Bounding H² instead of H: a compass model on a graph of five sites and seven bonds

Each site has a spin ½ with Pauli matrices X, Y, Z, and a string is a product of these. Enclose the lowest eigenvalue E₀ of
  (a) H = Z₁Z₂ + Y₁Y₃ + X₁X₄ + X₂X₅ + 4Z₃Z₄ + X₃X₅ + Y₄Y₅
  (b) H = 3Z₁Z₂ + 2Y₁Y₃ + 2X₁X₄ + 3X₂X₅ + 3X₃X₄ + 2Z₃Z₅ + 2Y₄Y₅

Bounds are rounded outwards (lower ones down, upper ones up). Percentages come from the rounded numbers as printed.

(a) A sum Σ aP of mutually anticommuting strings squares to Σ a², so it is at least −√(Σ a²). Splitting the terms into such groups,
  Z₁Z₂ + Y₁Y₃ + X₁X₄ ≥ −√(1 + 1 + 1) = −√3
  4Z₃Z₄ + X₃X₅ + Y₄Y₅ ≥ −√(16 + 1 + 1) = −3√2
  X₂X₅ ≥ −1
and E₀ ≥ −1 − 3√2 − √3 ≥ −6.9747.

In H², only commuting pairs leave cross terms:
  2(Z₁Z₂)(4Z₃Z₄) = 8Z₁Z₂Z₃Z₄
  2(Z₁Z₂)(X₃X₅) = 2Z₁Z₂X₃X₅
  2(Z₁Z₂)(Y₄Y₅) = 2Z₁Z₂Y₄Y₅
  2(Y₁Y₃)(X₂X₅) = 2Y₁X₂Y₃X₅
  2(Y₁Y₃)(Y₄Y₅) = 2Y₁Y₃Y₄Y₅
  2(X₁X₄)(X₂X₅) = 2X₁X₂X₄X₅
  2(X₁X₄)(X₃X₅) = 2X₁X₃X₄X₅
  2(X₂X₅)(4Z₃Z₄) = 8X₂Z₃Z₄X₅
  2(X₂X₅)(X₃X₅) = 2X₂X₃
So H² = 22 + 8Z₁Z₂Z₃Z₄ + 2Z₁Z₂X₃X₅ + 2Z₁Z₂Y₄Y₅ + 2Y₁X₂Y₃X₅ + 2Y₁Y₃Y₄Y₅ + 2X₁X₂X₄X₅ + 2X₁X₃X₄X₅ + 8X₂Z₃Z₄X₅ + 2X₂X₃.

Grouping again,
  8Z₁Z₂Z₃Z₄ + 2Y₁X₂Y₃X₅ + 2X₁X₂X₄X₅ + 8X₂Z₃Z₄X₅ + 2Y₁Y₃Y₄Y₅ ≤ √(64 + 4 + 4 + 64 + 4) = 2√35
  2Z₁Z₂X₃X₅ + 2X₁X₃X₄X₅ + 2Z₁Z₂Y₄Y₅ ≤ √(4 + 4 + 4) = 2√3
  2X₂X₃ ≤ 2
Thus H² ≤ 24 + 2√3 + 2√35 and E₀ ≥ −6.2687.

For an upper bound, take these blocks side by side (unnormalized, with Z = 1 on ↑):
  |↑↑⟩ − 2|↑↓⟩ − 2|↓↑⟩ + |↓↓⟩ on sites 1 and 2, with ⟨X₁⟩ = ⟨X₂⟩ = −4/5, ⟨Y₁⟩ = 0, ⟨Z₁Z₂⟩ = −3/5
  2|↑↑↑⟩ + |↑↑↓⟩ + 7|↑↓↑⟩ + 7|↑↓↓⟩ − 7|↓↑↑⟩ − 7|↓↑↓⟩ − |↓↓↑⟩ − 2|↓↓↓⟩ on sites 3, 4 and 5, with ⟨Y₃⟩ = 0, ⟨X₄⟩ = 42/103, ⟨X₅⟩ = 102/103, ⟨X₃X₅⟩ = −42/103, ⟨Z₃Z₄⟩ = −93/103, ⟨Y₄Y₅⟩ = −14/103
A term's mean is the product of its parts' means in the blocks. This gives ⟨H⟩ = −3/5 + (−4/5)·(42/103) + (−4/5)·(102/103) + 4·(−93/103) − 42/103 − 14/103 = −605/103 ≤ −5.8737.

Hence −6.2687 ≤ E₀ ≤ −5.8737, a gap of 6.7% of the trial energy's depth below the spectrum's mean (at 0). Numerically (uncertified) E₀ ≈ −6.0260, so the lower bound has 61% of the slack.

(b) Grouping the terms,
  3Z₁Z₂ + 3X₂X₅ ≥ −√(9 + 9) = −3√2
  2Y₁Y₃ + 2X₁X₄ ≥ −√(4 + 4) = −2√2
  3X₃X₄ + 2Z₃Z₅ + 2Y₄Y₅ ≥ −√(9 + 4 + 4) = −√17
and E₀ ≥ −5√2 − √17 ≥ −11.1942.

The cross terms are
  2(3Z₁Z₂)(3X₃X₄) = 18Z₁Z₂X₃X₄
  2(3Z₁Z₂)(2Z₃Z₅) = 12Z₁Z₂Z₃Z₅
  2(3Z₁Z₂)(2Y₄Y₅) = 12Z₁Z₂Y₄Y₅
  2(2Y₁Y₃)(3X₂X₅) = 12Y₁X₂Y₃X₅
  2(2Y₁Y₃)(2Y₄Y₅) = 8Y₁Y₃Y₄Y₅
  2(2X₁X₄)(3X₂X₅) = 12X₁X₂X₄X₅
  2(2X₁X₄)(3X₃X₄) = 12X₁X₃
  2(2X₁X₄)(2Z₃Z₅) = 8X₁Z₃X₄Z₅
  2(3X₂X₅)(3X₃X₄) = 18X₂X₃X₄X₅
So H² = 43 + 18Z₁Z₂X₃X₄ + 12Z₁Z₂Z₃Z₅ + 12Z₁Z₂Y₄Y₅ + 12Y₁X₂Y₃X₅ + 8Y₁Y₃Y₄Y₅ + 12X₁X₂X₄X₅ + 12X₁X₃ + 8X₁Z₃X₄Z₅ + 18X₂X₃X₄X₅.

Grouping again,
  18Z₁Z₂X₃X₄ + 12Y₁X₂Y₃X₅ + 18X₂X₃X₄X₅ + 12Z₁Z₂Y₄Y₅ + 8Y₁Y₃Y₄Y₅ ≤ √(324 + 144 + 324 + 144 + 64) = 10√10
  12X₁X₂X₄X₅ + 12Z₁Z₂Z₃Z₅ + 8X₁Z₃X₄Z₅ ≤ √(144 + 144 + 64) = 4√22
  12X₁X₃ ≤ 12
Thus H² ≤ 55 + 10√10 + 4√22 and E₀ ≥ −10.2657.

For an upper bound, start from the uniform mixture with X₁X₄ = X₃X₄ = X₂X₅ = −1. With c = cos θ and s = sin θ, U = exp(iθG/2) has U†PU = cP + i·sPG if P anticommutes with G. Apply U in turn for
  G = Z₁Y₂X₅, c₁ = 15/17, s₁ = 8/17
  G = Y₃X₄Z₅, c₂ = 12/13, s₂ = 5/13
  G = Z₁Y₃X₄, c₃ = 24/25, s₃ = −7/25
  G = X₃Z₄Y₅, c₄ = 24/25, s₄ = −7/25
Only products of the fixed strings have nonzero means in the starting state, so ⟨Z₁Z₂⟩ = −s₁ = −8/17, ⟨Y₁Y₃⟩ = c₁s₃c₄ = −504/2125, ⟨X₁X₄⟩ = −c₁c₃c₄ = −1728/2125, ⟨X₂X₅⟩ = −c₁c₂c₄ = −864/1105, ⟨X₃X₄⟩ = −c₂c₃c₄ = −6912/8125, ⟨Z₃Z₅⟩ = −s₂c₃ = −24/65, ⟨Y₄Y₅⟩ = c₂c₃s₄ = −2016/8125. This gives ⟨H⟩ = 3·(−8/17) + 2·(−504/2125) + 2·(−1728/2125) + 3·(−864/1105) + 3·(−6912/8125) + 2·(−24/65) + 2·(−2016/8125) ≤ −9.6450.

Hence −10.2657 ≤ E₀ ≤ −9.6450, a gap of 6.4% of the trial energy's depth below the spectrum's mean (at 0). Numerically E₀ ≈ −9.9849, so the upper bound has 55% of the slack.